The spectral gap from a supersymmetric partner

(a) On the line let W = x³/2 + (3/2)x|x| + x/4 and H₋ = −d²/dx² + W² − W′. Its gap Δ is the slowest relaxation rate of the diffusion dX = −2W(X)dt + √2·dB. Bound Δ.
(b) As in (a), with W = x³/2 + (3/2)x|x| + 3x/2.
(c) As in (a), with W = x³/2 + (3/2)x|x| + 3x.

Bounds are rounded outwards (lower ones down, upper ones up). Percentages come from the rounded numbers as printed.

(a) With Q = d/dx + W, H₋ = Q†Q annihilates the normalizable exp(−∫W). QQ† has the same spectrum without that zero, so Δ is the lowest level of H = QQ† = −d²/dx² + V, with V = W² + W′. V and its ground state are even, so only x > 0 is written. For x > 0, V = x⁶/4 + 3x⁵/2 + 5x⁴/2 + 3x³/4 + 25x²/16 + 3x + 1/4.

As H = H₋ + 2W′ and
  2W′ − 1/2 = 3x² + 6x ≥ 0
the Bakry–Émery bound is Δ ≥ 1/2 = 0.5.

For real w(x), integrating ‖ψ′ + wψ‖² by parts gives H = A†A + U, with A = d/dx + w and U = V + w′ − w² (w(0) = 0 leaves no boundary term). As A†A ≥ 0, Δ ≥ inf U, and a number lies under U if the difference can be written with no negative term.

With w = ax, U = x⁶/4 + 3x⁵/2 + 5x⁴/2 + 3x³/4 + (25/16 − a²)x² + 3x + a + 1/4, and inf U is largest near a = 2.86. For w = 23x/8,
  w′ = 23/8 and w² = 529x²/64
  U = x⁶/4 + 3x⁵/2 + 5x⁴/2 + 3x³/4 − 429x²/64 + 3x + 25/8
  U − 76/25 = (x − 7/10)²(x⁴/4 + 37x³/20 + 187275x²/38416 + 2270x/343 + 17/98) + 5557x⁴/60025 + 8629x³/171500 ≥ 0
so Δ ≥ 76/25 = 3.04.

With w = kx³ + bx² + ax, U = (1/4 − k²)x⁶ + (3/2 − 2bk)x⁵ + (−2ak − b² + 5/2)x⁴ + (3/4 − 2ab)x³ + (−a² + 3k + 25/16)x² + (2b + 3)x + a + 1/4, and inf U is largest near a = 2.97, b = −0.555 and k = 0.500. For w = x³/2 − 9x²/20 + 59x/20,
  w′ = 3x²/2 − 9x/10 + 59/20 and w² = x⁶/4 − 9x⁵/20 + 1261x⁴/400 − 531x³/200 + 3481x²/400
  U = 39x⁵/20 − 261x⁴/400 + 681x³/200 − 141x²/25 + 21x/10 + 16/5
  U − 16/5 = x(x − 2/3)²(39x²/20 + 779x/400 + 827/200) + x(x − 1/2)² + 7x²/900 + 11x/900 ≥ 0
so Δ ≥ 16/5 = 3.2.

No orthogonality is needed for an upper bound on the partner. The state ψ = e^(−a²x²/2) has ⟨xⁿ⁺²⟩/⟨xⁿ⟩ = (n + 1)/(2a²) and ⟨x⟩ = 1/(√π·a), and kinetic energy a²/2. So ⟨H⟩ = a²/2 + 15/(32a⁶) + 3/(√π·a⁵) + 15/(8a⁴) + 3/(4√π·a³) + 25/(32a²) + 3/(√π·a) + 1/4, which has a minimum near a = 1.76, and a = 7/4 gives Δ ≤ 49/32 + 1920/117649 + 3072/(16807√π) + 480/2401 + 48/(343√π) + 25/98 + 12/(7√π) + 1/4 < 3.402.

So 3.200 ≤ Δ ≤ 3.402, a gap of 6.0% of Δ itself. Numerically (uncertified) Δ ≈ 3.3920. On the same scale the lower bounds 0.500, 3.040 and 3.200 miss it by 85%, 10% and 5.7%, and the upper by 0.29%.

(b) For x > 0, V = x⁶/4 + 3x⁵/2 + 15x⁴/4 + 9x³/2 + 15x²/4 + 3x + 3/2.

As H = H₋ + 2W′ and
  2W′ − 3 = 3x² + 6x ≥ 0
the Bakry–Émery bound is Δ ≥ 3.

With w = ax, U = x⁶/4 + 3x⁵/2 + 15x⁴/4 + 9x³/2 + (15/4 − a²)x² + 3x + a + 3/2, and inf U is largest near a = 3.62. For w = 43x/12,
  w′ = 43/12 and w² = 1849x²/144
  U = x⁶/4 + 3x⁵/2 + 15x⁴/4 + 9x³/2 − 1309x²/144 + 3x + 61/12
  U − 61/12 = x(x − 1/2)²(x³/4 + 7x²/4 + 87x/16 + 15/2) + 2x(x − 3/4)² + 29x²/576 ≥ 0
so Δ ≥ 61/12 > 5.083.

The state ψ = e^(−a²x²/2) has ⟨xⁿ⁺²⟩/⟨xⁿ⟩ = (n + 1)/(2a²) and ⟨x⟩ = 1/(√π·a), and kinetic energy a²/2. So ⟨H⟩ = a²/2 + 15/(32a⁶) + 3/(√π·a⁵) + 45/(16a⁴) + 9/(2√π·a³) + 15/(8a²) + 3/(√π·a) + 3/2, which has a minimum near a = 1.97, and a = 2 gives Δ ≤ 2 + 15/2048 + 3/(32√π) + 45/256 + 9/(16√π) + 15/32 + 3/(2√π) + 3/2 < 5.369.

So 5.083 ≤ Δ ≤ 5.369, a gap of 5.3% of Δ itself. Numerically (uncertified) Δ ≈ 5.3589. On the same scale the lower bounds 3.000 and 5.083 miss it by 44% and 5.1%, and the upper by 0.19%.

(c) For x > 0, V = x⁶/4 + 3x⁵/2 + 21x⁴/4 + 9x³ + 21x²/2 + 3x + 3.

As H = H₋ + 2W′ and
  2W′ − 6 = 3x² + 6x ≥ 0
the Bakry–Émery bound is Δ ≥ 6.

With w = ax, U = x⁶/4 + 3x⁵/2 + 21x⁴/4 + 9x³ + (21/2 − a²)x² + 3x + a + 3, and inf U is largest near a = 4.74. For w = 189x/40,
  w′ = 189/40 and w² = 35721x²/1600
  U = x⁶/4 + 3x⁵/2 + 21x⁴/4 + 9x³ − 18921x²/1600 + 3x + 309/40
  U − 309/40 = x²(x − 1/2)²(x²/4 + 7x/4 + 111/16) + (31/2)x(x − 339/775)² + 1329x/38750 ≥ 0
so Δ ≥ 309/40 = 7.725.

The state ψ = e^(−a²x²/2) has ⟨xⁿ⁺²⟩/⟨xⁿ⟩ = (n + 1)/(2a²) and ⟨x⟩ = 1/(√π·a), and kinetic energy a²/2. So ⟨H⟩ = a²/2 + 15/(32a⁶) + 3/(√π·a⁵) + 63/(16a⁴) + 9/(√π·a³) + 21/(4a²) + 3/(√π·a) + 3, which has a minimum near a = 2.24, and a = 9/4 gives Δ ≤ 81/32 + 640/177147 + 1024/(19683√π) + 112/729 + 64/(81√π) + 28/27 + 4/(3√π) + 3 < 7.953.

So 7.725 ≤ Δ ≤ 7.953, a gap of 2.9% of Δ itself. Numerically (uncertified) Δ ≈ 7.9475. On the same scale the lower bounds 6.000 and 7.725 miss it by 25% and 2.8%, and the upper by 0.069%.